Anticommuting sets for an Ising–XXZ model on two triangles that share a side

Each site has a spin ½ with Pauli matrices X, Y, Z, and a string is a product of these. Enclose the lowest eigenvalue E₀ of
  (a) H = 3Z₁Z₂ + 3Z₁Z₃ + 3Z₂Z₃ + 3Z₂Z₄ + 3Z₃Z₄ + 2X₃X₄ + 2Y₃Y₄ + 2X₁X₂ + 2Y₁Y₂
  (b) H = −4Z₁Z₂ − 4Z₁Z₃ − 4Z₂Z₃ − 4Z₂Z₄ − 4Z₃Z₄ + X₁X₃ + Y₁Y₃ + X₂X₄ + Y₂Y₄
  (c) H = Z₁Z₂ + Z₁Z₃ − 2Z₂Z₃ + Z₂Z₄ + Z₃Z₄ + 3X₃X₄ + 3Y₃Y₄ + 3X₁X₂ + 3Y₁Y₂

Bounds are rounded outwards (lower ones down, upper ones up). Percentages come from the rounded numbers as printed.

(a) Giving each term its own lowest eigenvalue, E₀ ≥ −23. These terms anticommute:
  Z₁Z₃ with X₃X₄, Y₃Y₄, X₁X₂, Y₁Y₂
  Z₂Z₃ with X₃X₄, Y₃Y₄, X₁X₂, Y₁Y₂
  Z₂Z₄ with X₃X₄, Y₃Y₄, X₁X₂, Y₁Y₂
A sum Σ aP of mutually anticommuting strings squares to Σ a², so it is at least −√(Σ a²). Splitting the terms into such groups,
  2Y₁Y₂ + 3Z₁Z₃ ≥ −√(4 + 9) = −√13
  3Z₂Z₃ + 2X₃X₄ ≥ −√(9 + 4) = −√13
  3Z₂Z₄ + 2Y₃Y₄ ≥ −√(9 + 4) = −√13
  2X₁X₂ + 3Z₁Z₂ + 3Z₃Z₄ ≥ −8 (term by term)
and E₀ ≥ −8 − 3√13 ≥ −18.8167.

Putting a = ⟨P⟩ gives Σ⟨P⟩² ≤ 1 on any such set. These inequalities can be added with weights, even where the sets overlap. The weighted sets
  3 × {Z₁Z₂}
  1 × {Z₁Z₃, X₁X₂}
  3 × {Z₁Z₃, Y₁Y₂}
  2 × {Z₂Z₃, X₁X₂}
  2 × {Z₂Z₃, X₃X₄}
  1 × {Z₂Z₄, X₃X₄}
  3 × {Z₃Z₄}
  3 × {Z₂Z₄, Y₃Y₄}
add up to 3⟨Z₁Z₂⟩² + 4⟨Z₁Z₃⟩² + 4⟨Z₂Z₃⟩² + 4⟨Z₂Z₄⟩² + 3⟨Z₃Z₄⟩² + 3⟨X₃X₄⟩² + 3⟨Y₃Y₄⟩² + 3⟨X₁X₂⟩² + 3⟨Y₁Y₂⟩² ≤ 18. By Cauchy–Schwarz, with each squared coupling divided by its coefficient in that sum,
  ⟨H⟩² ≤ 18·(9/3 + 9/4 + 9/4 + 9/4 + 9/3 + 4/3 + 4/3 + 4/3 + 4/3) = 651/2,
so E₀ ≥ −√1302/2 ≥ −18.0417.

For an upper bound, take these blocks side by side (unnormalized, with Z = 1 on ↑):
  |↑↓⟩ − |↓↑⟩ on sites 1 and 2, with ⟨Z₁⟩ = ⟨Z₂⟩ = 0, ⟨X₁X₂⟩ = ⟨Y₁Y₂⟩ = ⟨Z₁Z₂⟩ = −1
  |↑↓⟩ − |↓↑⟩ on sites 3 and 4, with ⟨Z₃⟩ = ⟨Z₄⟩ = 0, ⟨X₃X₄⟩ = ⟨Y₃Y₄⟩ = ⟨Z₃Z₄⟩ = −1
A term's mean is the product of its parts' means in the blocks. This gives ⟨H⟩ = 3·(−1) + 3·(−1) + 2·(−1) + 2·(−1) + 2·(−1) + 2·(−1) = −14.

Hence −18.0417 ≤ E₀ ≤ −14, a gap of 29% of the trial energy's depth below the spectrum's mean (at 0). Numerically (uncertified) E₀ ≈ −14.5440, so the lower bound has 87% of the slack. In the numerical ground state the sets have Σ⟨P⟩² ≈ 1.00, 1.00, 1.00, 1.00, 1.00, 1.00, 1.00, 1.00. Equality in the bound would need, among other things, ⟨Z₂Z₃⟩ ≈ −0.75, ⟨Z₁Z₃⟩ ≈ −0.75 and ⟨Z₂Z₄⟩ ≈ −0.75, where that state has 0.35, −0.35 and −0.35.

(b) Term by term, E₀ ≥ −24. These terms anticommute:
  Z₁Z₂ with X₁X₃, Y₁Y₃, X₂X₄, Y₂Y₄
  Z₂Z₃ with X₁X₃, Y₁Y₃, X₂X₄, Y₂Y₄
  Z₃Z₄ with X₁X₃, Y₁Y₃, X₂X₄, Y₂Y₄
Grouping the terms,
  −4Z₁Z₂ + X₁X₃ ≥ −√(16 + 1) = −√17
  −4Z₂Z₃ + Y₁Y₃ ≥ −√(16 + 1) = −√17
  −4Z₃Z₄ + Y₂Y₄ ≥ −√(16 + 1) = −√17
  −4Z₁Z₃ + X₂X₄ − 4Z₂Z₄ ≥ −9 (term by term)
and E₀ ≥ −9 − 3√17 ≥ −21.3694.

The weighted sets
  3 × {Z₁Z₂, X₁X₃}
  4 × {Z₁Z₃}
  1 × {Z₁Z₂, Y₁Y₃}
  2 × {Z₂Z₃, Y₁Y₃}
  2 × {Z₂Z₃, X₂X₄}
  4 × {Z₂Z₄}
  1 × {Z₃Z₄, X₂X₄}
  3 × {Z₃Z₄, Y₂Y₄}
add up to 4⟨Z₁Z₂⟩² + 4⟨Z₁Z₃⟩² + 4⟨Z₂Z₃⟩² + 4⟨Z₂Z₄⟩² + 4⟨Z₃Z₄⟩² + 3⟨X₁X₃⟩² + 3⟨Y₁Y₃⟩² + 3⟨X₂X₄⟩² + 3⟨Y₂Y₄⟩² ≤ 20. By Cauchy–Schwarz,
  ⟨H⟩² ≤ 20·(16/4 + 16/4 + 16/4 + 16/4 + 16/4 + 1/3 + 1/3 + 1/3 + 1/3) = 1280/3,
so E₀ ≥ −16√15/3 ≥ −20.6560.

For an upper bound, take the uniform mixture with Z₁Z₂ = Z₁Z₃ = Z₃Z₄ = 1. Only products of the fixed strings have nonzero means, so ⟨Z₂Z₃⟩ = ⟨Z₂Z₄⟩ = 1, ⟨X₁X₃⟩ = ⟨Y₁Y₃⟩ = ⟨X₂X₄⟩ = ⟨Y₂Y₄⟩ = 0. This gives ⟨H⟩ = −4 − 4 − 4 − 4 − 4 = −20.

Hence −20.6560 ≤ E₀ ≤ −20, a gap of 3.3% of the trial energy's depth below the spectrum's mean (at 0). Numerically E₀ ≈ −20.0000, so the lower bound has all of the slack.

(c) Term by term, E₀ ≥ −18. These terms anticommute:
  Z₁Z₃ with X₃X₄, Y₃Y₄, X₁X₂, Y₁Y₂
  Z₂Z₃ with X₃X₄, Y₃Y₄, X₁X₂, Y₁Y₂
  Z₂Z₄ with X₃X₄, Y₃Y₄, X₁X₂, Y₁Y₂
Grouping the terms,
  3Y₁Y₂ + Z₁Z₃ ≥ −√(9 + 1) = −√10
  −2Z₂Z₃ + 3X₃X₄ ≥ −√(4 + 9) = −√13
  Z₂Z₄ + 3Y₃Y₄ ≥ −√(1 + 9) = −√10
  3X₁X₂ + Z₁Z₂ + Z₃Z₄ ≥ −5 (term by term)
and E₀ ≥ −5 − 2√10 − √13 ≥ −14.9302.

The weighted sets
  1 × {Z₁Z₂}
  3 × {Z₁Z₃, Y₁Y₂}
  3 × {Z₂Z₃, X₁X₂}
  3 × {Z₂Z₃, X₃X₄}
  1 × {Z₃Z₄}
  3 × {Z₂Z₄, Y₃Y₄}
add up to ⟨Z₁Z₂⟩² + 3⟨Z₁Z₃⟩² + 6⟨Z₂Z₃⟩² + 3⟨Z₂Z₄⟩² + ⟨Z₃Z₄⟩² + 3⟨X₃X₄⟩² + 3⟨Y₃Y₄⟩² + 3⟨X₁X₂⟩² + 3⟨Y₁Y₂⟩² ≤ 14. By Cauchy–Schwarz,
  ⟨H⟩² ≤ 14·(1 + 1/3 + 4/6 + 1/3 + 1 + 9/3 + 9/3 + 9/3 + 9/3) = 644/3,
so E₀ ≥ −14.6516.

For an upper bound, start from the state with X₁X₂ = Y₁Y₂ = X₃X₄ = Y₃Y₄ = −1. With c = cos θ and s = sin θ, U = exp(iθG/2) has U†PU = cP + i·sPG if P anticommutes with G. Apply U for
  G = Y₁X₂Z₃, c₁ = 24/25, s₁ = 7/25
Only products of the fixed strings have nonzero means in the starting state, so ⟨Z₁Z₂⟩ = ⟨Z₃Z₄⟩ = −1, ⟨Z₁Z₃⟩ = ⟨Z₂Z₄⟩ = −s₁ = −7/25, ⟨Z₂Z₃⟩ = s₁ = 7/25, ⟨X₃X₄⟩ = ⟨Y₃Y₄⟩ = ⟨X₁X₂⟩ = ⟨Y₁Y₂⟩ = −c₁ = −24/25. This gives ⟨H⟩ = −1 − 7/25 − 2·(7/25) − 7/25 − 1 + 3·(−24/25) + 3·(−24/25) + 3·(−24/25) + 3·(−24/25) = −14.64.

Hence −14.6516 ≤ E₀ ≤ −14.64, a gap of 0.079% of the trial energy's depth below the spectrum's mean (at 0). Numerically E₀ ≈ −14.6491, so the upper bound has 78% of the slack.